He₂³⁺ at a bond length of 3, lowest πu state: a short moment bootstrap, with its complete proof

An electron moves around two fixed nuclei on the z axis: A, of charge 2, at z = −1.5, and B, of charge 2, at z = 1.5. Its distances are a from A and b from B. E is the lowest level with angular momentum 1 about the z axis. In atomic units, without the constant Coulomb energy between A and B,
  H = −∇²/2 + V, with V = −2/a − 2/b.
A large variational calculation gives a computed E, which guides the searches but is not used in the proofs. The task is to bound E from both sides without a basis set, by a proof that can be checked by hand.

Use the prolate spheroidal coordinates λ = (a + b)/3 and μ = (a − b)/3, and let p = λ² − μ², so that λ ≥ 1, −1 ≤ μ ≤ 1 and V = −8λ/(3p). The lowest state is unique and has no nodes beyond those that its symmetry forces, so it is χ times a function of λ and μ that is even in μ, where χ = x + iy. As ∇²χ = 0, ∇²(χf) = χΔf, where Δf = ∇²f + 2∇χ·∇f/χ. Then
  |∇λ|² = 4(λ² − 1)/(9p), |∇μ|² = 4(1 − μ²)/(9p), ∇λ·∇μ = 0, Δλ = 16λ/(9p), Δμ = −16μ/(9p).

Let ψ be the lowest state, ⟨X⟩ the mean of X with weight |ψ|², and g = ∇ ln(ψ/χ). For any function f, ⟨f(H − E)⟩ = 0, which after integrating by parts reads
  ⟨f|g|²/2 + f(V − E) − Δf/4⟩ = 0.
For any vector field Y, integrating by parts gives
  ⟨Y·g + div Y/2⟩ = 0,
where div includes the weight |χ|², so that div(h∇v) = ∇h·∇v + hΔv. Here Y and ∇f must stay bounded near the charges, have no jumps, and grow at most like a power, so that no boundary term is left. The bootstrap keeps a few of these identities, forgets that they come from a wave function, and allows any probability distribution of the configuration and of g that satisfies them. The bound is the lowest energy of any allowed distribution. An identity that this distribution already satisfies can't improve it alone. One that it violates may not either, if other distributions tie with it. To prove a bound, add the identities with multipliers, so that f and Y become sums. Completing the square in g gives
  ⟨f(V − E) − Δf/4 + div Y/2 − |Y|²/(2f)⟩ ≤ 0, provided that f ≥ 0.
So if the function in these brackets is nowhere negative with E₀ in place of E, then (E − E₀)⟨f⟩ ≥ 0, and E ≥ E₀. “Proved” means that this was verified rigorously for all configurations by Bernstein subdivision. Proved bounds are rounded outwards, the window comes from the printed bounds, and its percentage is rounded up. Limits are for ε → 0⁺, and a vanishing probability can still add to a mean that is large there. The distributions are rounded, so they meet even the kept identities only to within about 3% of their terms.

Each round scans a list of 11 simple identities for single additions, taking each f with its matching Y. It also looks for groups, by adding all the identities up to some degree and, if they gain, dropping the least useful in turn. It sets aside additions that gain too little, are numerically doubtful, or would make more than 8 identities in all. Of the rest it keeps the one with the largest estimate of ln(old gap/new gap)/(n + 1), even if another has a better bound. Here n is the number of identities added, and the gap is to the computed E. Any other additions shown are picked afterwards, and only if their bounds are worse and don't nearly tie. The tests on the distributions also come afterwards, and play no part in the choice.

Start with (1) and (2):
  (1) f = 1: ⟨|g|²⟩/2 − 8⟨λ/p⟩/3 − E = 0.
  (2) Y = ∇λ: ⟨∇λ·g⟩ + 8⟨λ/p⟩/9 = 0.
With f = 1 and Y = 3∇λ, E ≥ −2 is proved.
The allowed distribution with the lowest energy is about this one (computed), which no wave function has:
  probability 1 at λ = 3, μ = 1 (on the axis, 3.0 from B), with g = −3∇λ
  probability 2.3ε at λ = 1 + ε, μ = 1 (at B), with g = −3∇λ

Round 1. Some of the candidate identities, tested on this distribution with E = −2:
  (3) Y = μ∇μ: ⟨μ∇μ·g⟩ + 2⟨1/p⟩/9 − 10⟨μ²/p⟩/9 = 0.
    Here the left side is 0 + 0.28 − 1.42 ≈ −1.14.
  (4) f = λ²: ⟨λ²|g|²⟩/2 + 2⟨1/p⟩/9 − 10⟨λ²/p⟩/9 − 8⟨λ³/p⟩/3 − E⟨λ²⟩ = 0.
    Here the left side is 18.0 + 0.3 − 2.5 − 12.1 + 18.0 ≈ 21.7.
  (5) Y = λ²∇λ: ⟨λ²∇λ·g⟩ + 4⟨λ³/p⟩/3 − 4⟨λ/p⟩/9 = 0.
    Here the left side is −12.0 + 6.0 − 0.7 ≈ −6.7.
  (6) f = λ: ⟨λ|g|²⟩/2 − 4⟨λ/p⟩/9 − 8⟨λ²/p⟩/3 − E⟨λ⟩ = 0.
    Here the left side is 6.00 − 0.68 − 6.07 + 6.00 ≈ 5.25.
  (7) Y = λ∇λ: ⟨λ∇λ·g⟩ + 10⟨λ²/p⟩/9 − 2⟨1/p⟩/9 = 0.
    Here the left side is −4.00 + 2.53 − 0.28 ≈ −1.75.
  (8) f = λμ²: ⟨λμ²|g|²⟩/2 − 2⟨λ/p⟩/9 + 2⟨λμ²/p⟩/3 − 8⟨λ²μ²/p⟩/3 − E⟨λμ²⟩ = 0.
    Here the left side is 6.00 − 0.34 + 1.02 − 6.07 + 6.00 ≈ 6.61.
  (9) Y = λμ²∇λ: ⟨λμ²∇λ·g⟩ + 10⟨λ²μ²/p⟩/9 − 2⟨μ²/p⟩/9 = 0.
    Here the left side is −4.00 + 2.53 − 0.28 ≈ −1.75.
Adding identities to those kept so far would give (computed):
  (3): E ≥ −1.21
  (4) and (5): no gain (meaning under about 1% of what is left to gain)
  (6) and (7): no gain
  (8) and (9): E ≥ −1.59
Keep (3). With f = 1 and Y = 2.07∇λ − 1.2μ∇μ, E ≥ −1.214 is proved.
The allowed distribution with the lowest energy is about this one (computed), which no wave function has:
  probability 1 at λ = 1.59, μ = 0.55 (1.6 from B), with g = −2.07∇λ + 0.66∇μ

Round 2. Some of the candidate identities, tested on this distribution with E = −1.214:
  (4) as above.
    Here the left side is 1.73 + 0.10 − 1.26 − 4.82 + 3.07 ≈ −1.18.
  (5) as above.
    Here the left side is −1.60 + 2.41 − 0.32 ≈ 0.49.
  (10) Y = μ³∇μ: ⟨μ³∇μ·g⟩ + 2⟨μ²/p⟩/3 − 14⟨μ⁴/p⟩/9 = 0.
    Here the left side is 0.0153 + 0.0906 − 0.0640 ≈ 0.0419.
  (11) Y = μ²∇λ: ⟨μ²∇λ·g⟩ + 8⟨λμ²/p⟩/9 = 0.
    Here the left side is −0.191 + 0.192 ≈ 0.001.
Adding identities to those kept so far would give (computed):
  (4) and (5): no gain
  (10): E ≥ −1.2056
  (11): no gain
Keep (10). The optimum is near f = 1 and Y = 2.06∇λ + (0.192μ³ − 1.23μ)∇μ.
The search goes on, and adds identities in one more round. A short proof is then sought for each round in turn, from the last back, and this is the latest round that gives one. The best bound proved along the way, by Bernstein subdivision, is E ≥ −1.1903, with f = 1 + 0.017λ² and Y = (1.7987 + 0.24λ − 0.03μ²)∇λ + (0.19μ³ − 1.264μ)∇μ.

For a short proof, settle for E₀ = −1.208. Try larger and larger scales for the multipliers, rounding them to whole numbers one at a time and optimizing the rest again. The shortest proof found has f = 20 and Y = 41∇λ + (4μ³ − 25μ)∇μ. Then
  Δf = 0
  div Y = −4(25 − 164λ − 137μ² + 28μ⁴)/(9p)
  |Y|² = 6724(λ² − 1)/(9p) + 4(1 − μ²)(4μ³ − 25μ)²/(9p)
  U = f(V − E₀) − Δf/4 + div Y/2 = 2(2718p − 25(25 + 76λ − 137μ² + 28μ⁴))/(225p)
No term of f is negative, so it remains to show that 2fU ≥ |Y|². Multiply by D = 225(λ² − μ²), which is positive:
  2DU = −2500 − 7600λ + 10872λ² + 2828μ² − 2800μ⁴
  D|Y|² = −168100 + 168100λ² + 62500μ² − 82500μ⁴ + 21600μ⁶ − 1600μ⁸
  N = D(2fU − |Y|²) = 118100 − 152000λ + 49340λ² − 5940μ² + 26500μ⁴ − 21600μ⁶ + 1600μ⁸
N/(Df²) is lowest near λ = 1.6, μ = 0.35, so try simple squares, including some that are small there, along with factors that can't be negative in any configuration, and choose among them by linear programming:
  N = 6900(3 − 2λ)² + 865(8 − 5λ)² + 100(1 − 6μ²)²(1 − μ²)(15 + μ⁴)/3 + 20(1 − μ²)(21 + 105μ² + 475μ⁴)/3 + 115λ² + 1200μ¹⁰
In the final forms, every term is a product of squares and of factors that are nonnegative in the allowed ranges, so N ≥ 0 everywhere, and E ≥ −1.208.

For an upper bound, try ψ = χP exp(−S), with S = αλ and P a polynomial. With the parameters optimized (computed), a constant polynomial gives −1.1731.
For one more term in it, seven candidates are tried. The best, and a few of those that do clearly worse, would give:
  λ²: −1.1733
  μ²: −1.1876
  λμ²: −1.1864
  λ: −1.1733
  λ²μ²: −1.1823
Keep μ².

Take S = 23λ/11 and P = 3 + 2μ². By the variational principle E ≤ ⟨WP² + |∇P|²/2⟩/⟨P²⟩, where ⟨X⟩ is now the mean of X with weight |χ|² exp(−2S). Here
  W = V + ΔS/2 − |∇S|²/2 = 2(529 − 440λ − 529λ²)/(1089p)
  P² = 9 + 12μ² + 4μ⁴
  |∇P|²/2 = 32(μ² − μ⁴)/(9p)
The volume element times |χ|² is proportional to (1 − μ²)(λ² − 1)(λ² − μ²), with μ from 0 to 1 and λ from 1 to ∞. Every integrand is then a polynomial times exp(−kλ), and the integrals Aₙ of λⁿ exp(−kλ) obey Aₙ = A₀ + nAₙ₋₁/k. This gives ⟨1/p⟩ ≈ 0.4428, ⟨λ/p⟩ ≈ 0.6751, ⟨λ²/p⟩ ≈ 1.089, ⟨μ²/p⟩ ≈ 0.08857, ⟨λμ²/p⟩ ≈ 0.1350, ⟨μ²⟩ ≈ 0.1798, ⟨λ²μ²/p⟩ ≈ 0.2177, ⟨μ⁴/p⟩ ≈ 0.03796, ⟨λμ⁴/p⟩ ≈ 0.05786, ⟨μ⁴⟩ ≈ 0.07222 and ⟨λ²μ⁴/p⟩ ≈ 0.09331.
With the exact means, ⟨P²⟩ ≈ 11.4459 and ⟨WP² + |∇P|²/2⟩ ≈ −13.5928, which proves E ≤ −1.1875.

Together, −1.208 ≤ E ≤ −1.1875, a window of 0.0205. The continuum for this symmetry starts at 0, so the state is bound, and the window is at most 1.8% of its binding energy.